Free energy of the lattice gas with at most three particles to a bond on the trilayer square lattice

The infinite trilayer square lattice has sites A, B and C in each cell (x,y). The bonds are A–A(1,0), A–A(0,1), A–B, B–B(1,0), B–B(0,1), B–C, C–C(1,0), C–C(0,1) and their translates, where a bare letter means cell 0. Each site holds n = 0 to 3 particles, and cᵢⱼ is 1 if nᵢ + nⱼ > 3 and otherwise 0. The Boltzmann weight has a factor (1 − cᵢⱼ) for each bond and (2/3)^nᵢ for each site. Z sums these weights on a box of N sites with free boundaries. Bound p = lim (ln Z)/N, which is −βf per site.

Bounds are rounded outwards (lower ones down, upper ones up), and the gaps between them come from the printed numbers.

Label sublattices by x + y mod 2, and give the states 0, 1, 2, 3 independent probabilities (3/5, 2/5, 0, 0) on A₀, B₁ and C₀; (9/19, 6/19, 4/19, 0) on A₁, B₀ and C₁, which breaks no exclusion. By Gibbs–Bogoliubov, p is at least any state's entropy plus its mean log weight, here 0.8595 + (54/95) ln(2/3), so p ≥ 0.6290.

Order the sites by y, then x, then letter, and write the weight as a product of one factor W per site, which depends on that site and on a few earlier ones, its shield. Summing over the last site turns its W into a number R(shield), and so on backwards, so each site multiplies Z by between min R and max R. Moving a positive factor from some sites in one W to their translates in another leaves p unchanged, and can make R more even. Each site is numbered 0, and its shield 1, 2, … is the first k of its list, but always includes those before the semicolon, with which it interacts.
A: A(−1,0), A(0,−1); B(−1,0), B(0,−1), A(1,−1), B(1,−1), C(−1,0)
B: A, B(−1,0), B(0,−1); C(−1,0), B(1,−1), C(0,−1), C(1,−1)
C: B, C(−1,0), C(0,−1); C(1,−1), B(1,−1), C(2,−1), A
States that break an exclusion within the shield cannot occur, and are left out.

With nothing moved, only the sites that interact with site 0 matter.
A: W = (1 − c₀₁)(1 − c₀₂) · (2/3)^n₀, so R(00) = 1 + 2/3 + 4/9 + 8/27 = 65/27, R(01) = R(10) = R(11) = 1 + 2/3 + 4/9 = 19/9, R(02) = R(12) = R(20) = R(21) = R(22) = 1 + 2/3 = 5/3, and otherwise R = 1.
B: W = (1 − c₀₁)(1 − c₀₂)(1 − c₀₃) · (2/3)^n₀. The 64 sums run from R(003) = 1 to R(000) = 1 + 2/3 + 4/9 + 8/27 = 65/27.
C: W = (1 − c₀₁)(1 − c₀₂)(1 − c₀₃) · (2/3)^n₀. The 64 sums run from R(003) = 1 to R(000) = 1 + 2/3 + 4/9 + 8/27 = 65/27.
Hence 1 × 1 × 1 ≤ e^(3p) ≤ 65/27 × 65/27 × 65/27, and 0.000 ≤ p ≤ 0.879.

At k = 2, move factors from 1 of A to 0 of A; 2 of A to 0 of A; 1 of B to 0 of A; 2 of B to 0 of B; 3 of B to 0 of B and 3 of C to 0 of C.
A: W = (1 − c₀₁)(1 − c₀₂) · (2/3)^n₀ · (6/7)^(n₀ − n₁) · (16/17)^(n₀² − n₂²) · (31/32)^(n₀²), so R(00) = 1.828, R(01) = 1.856, R(02) = 1.938, R(03) = 1.726, R(10) = 2.038, R(11) = 2.165, R(12) = 2.261, R(13) = 2.013, R(20) = 2.070, R(21) = 2.200, R(22) = 2.638, R(23) = 2.349, R(30) = 1.588, R(31) = 1.687, R(32) = 2.024, R(33) = 2.740.
B: W = (1 − c₀₁)(1 − c₀₂)(1 − c₀₃) · (2/3)^n₀ · (32/31)^(−2n₀² + n₁² + n₂² + n₃²). The 64 sums run from R(003) = 1.331 to R(222) = 1.464 + 0.916 = 2.380.
C: W = (1 − c₀₁)(1 − c₀₂)(1 − c₀₃) · (2/3)^n₀ · (13/14)^(n₀² − n₃²). The 64 sums run from R(030) = 1.000 to R(002) = 1.345 + 0.833 = 2.178.
Hence, rounding outwards, 1.587 × 1.330 × 1.000 ≤ e^(3p) ≤ 2.741 × 2.380 × 2.178, and 0.249 ≤ p ≤ 0.885.

Next, arbitrary moved factors are optimized for each side separately, the lower one by a local search. The upper bound is then the Markov entropy decomposition, which replaces the entropy per site by that of a site given its shield. Gaps are relative to Δ ≈ 0.678, the midpoint of the best bounds.
k | shield states | p ≥ | p ≤ | gap/Δ | time
2 | 144 | 0.671 | 0.745 | 11% | 0.1 s
3 | 168 | 0.671 | 0.727 | 8.3% | 0.2 s
4 | 420 | 0.671 | 0.711 | 5.9% | 0.3 s
5 | 1,180 | 0.671 | 0.692 | 3.1% | 0.8 s
6 | 3,500 | 0.671 | 0.685 | 2.1% | 3 s
7 | 8,900 | 0.671 | 0.685 | 2.1% | 24 s

Adding A(1,−1) for A, B(1,−1) for B and B(1,−1) for C at k = 5 divides the gap by 1.9, while adding C(−1,0) for A, C(1,−1) for B and A for C at k = 7 doesn't change it to the digits shown. The local search found no better lower bound with the larger shields, to the digits shown. The Bethe approximation, 0.6812, is not excluded by the bounds. At k = 4, the upper bound is 0.879 with nothing moved, 0.745 with one-site factors and 0.711 with pairs, as with all factors.

The local distribution that attains the k = 7 upper bound has, uncertified, ⟨nᵢ⟩ = 0.590, against 0.568 in the product state. With the weight (2/3)^(nᵢ) changed to w^(nᵢ), w = 20/33 gives p ≤ 0.630 and w = 11/15 gives p ≤ 0.742. As p is convex in ln w, with slope ⟨nᵢ⟩, chords to p ≥ 0.671 prove 0.43 ≤ ⟨nᵢ⟩ ≤ 0.75, averaged over sites. For the entropy s = p − ⟨nᵢ⟩ ln(2/3) that means 0.84 ≤ s ≤ 0.99, out of ln 4 = 1.386.